Inner projections for two particles on a sphere around a magnetic monopole, with van der Waals repulsion

Two charged particles on a sphere that is pierced evenly by four flux quanta have H = ½(π₁² + π₂²) + V, with V = 500/r⁶ along the chord r, for unit radius. The π are kinetic momenta, every Landau level is kept, and there is no Zeeman term. E is the lowest level with total angular momentum 0, whose states are spatially symmetric.

Bounds are rounded outwards (lower ones down, upper ones up). Gaps come from the printed numbers.

Write the state as f(r) times the free state in the lowest Landau level. On f, H = 2 + K + V, and means ⟨…⟩ have the weight r⁹ on [0, 2]. Here Krᵏ = ¼k(k + 10) rᵏ − k(k + 8) rᵏ⁻², so Kr = −9/r + (11/4)r and Kr² = −20 + 6r². Its levels are 0, 6, 14, 24, … ⟨Krᵏ⟩ = 0 and ⟨r⟩ = 20/11 give ⟨r⁻¹⟩ = 5/9, ⟨r²⟩ = 10/3, ⟨r³⟩ = 80/13, ⟨r⁴⟩ = 80/7, ⟨r⁵⟩ = 64/3, ⟨r⁶⟩ = 40, ⟨r⁷⟩ = 1280/17, ⟨r⁸⟩ = 1280/9, ⟨r⁹⟩ = 5120/19 and ⟨r¹⁰⟩ = 512.

Schwarz's inequality gives V ≥ |g⟩⟨g|/⟨g²/V⟩ for any g. Choosing g = (K − ε)f makes this weaker repulsion solvable: it lifts as many of K's levels above ε as the quadratic form G = ⟨fg⟩ + ⟨g²/V⟩ has negative directions. Try f = 1, with Kf = 0 and 1/V = r⁶/500:
⟨r⁶f²⟩ = ⟨r⁶⟩ = 40.
So G = (2/25)ε² − ε, negative from 0 to 12.500. K's next level is 6, so this proves only E − 2 ≥ 6.

At ε = 11.453, two levels must be lifted:
f = 1 + 0.47657r − 0.52724r²
g ≈ −4.28913/r − 0.9082 − 4.14759r + 2.87504r² (used unrounded)
⟨fg⟩ ≈ −0.3956
⟨g²/V⟩ ≈ 0.1044;
f = 1 − 1.6287r + 0.64515r²
g ≈ 14.6583/r − 24.356 + 14.1746r − 3.518r² (used unrounded)
⟨fg⟩ ≈ −0.4569591
⟨g²/V⟩ ≈ 0.4569170.
G ≈ [[−0.2912, −4.17×10⁻⁶], [−4.17×10⁻⁶, −0.0000421]] is negative definite, so E − 2 ≥ 11.453. Bazley's projection on 1, 2, 4, 8 and 16 of K's eigenfunctions gives 6.000, 11.423, 11.47769, 11.478106853 and 11.478106935.

Building f from the first n of 1, r, r², …, with Rayleigh–Ritz in the same, encloses E − 2. Gaps are relative to V's shift of this level, about 11.5.
n | lower | upper | gap | time
2 | 11.39 | 13.09 | 15% | 10 ms
3 | 11.45 | 11.75 | 2.6% | 20 ms
4 | 11.477 | 11.498 | 0.18% | 20 ms
6 | 11.47809 | 11.47833 | 0.0021% | 20 ms
8 | 11.4781065 | 11.4781133 | 5.9×10⁻⁵% | 30 ms
12 | 11.478106934 | 11.478106952 | 1.6×10⁻⁷% | 60 ms
So, with Bazley's lower bound, 13.478106935 ≤ E ≤ 13.478106952.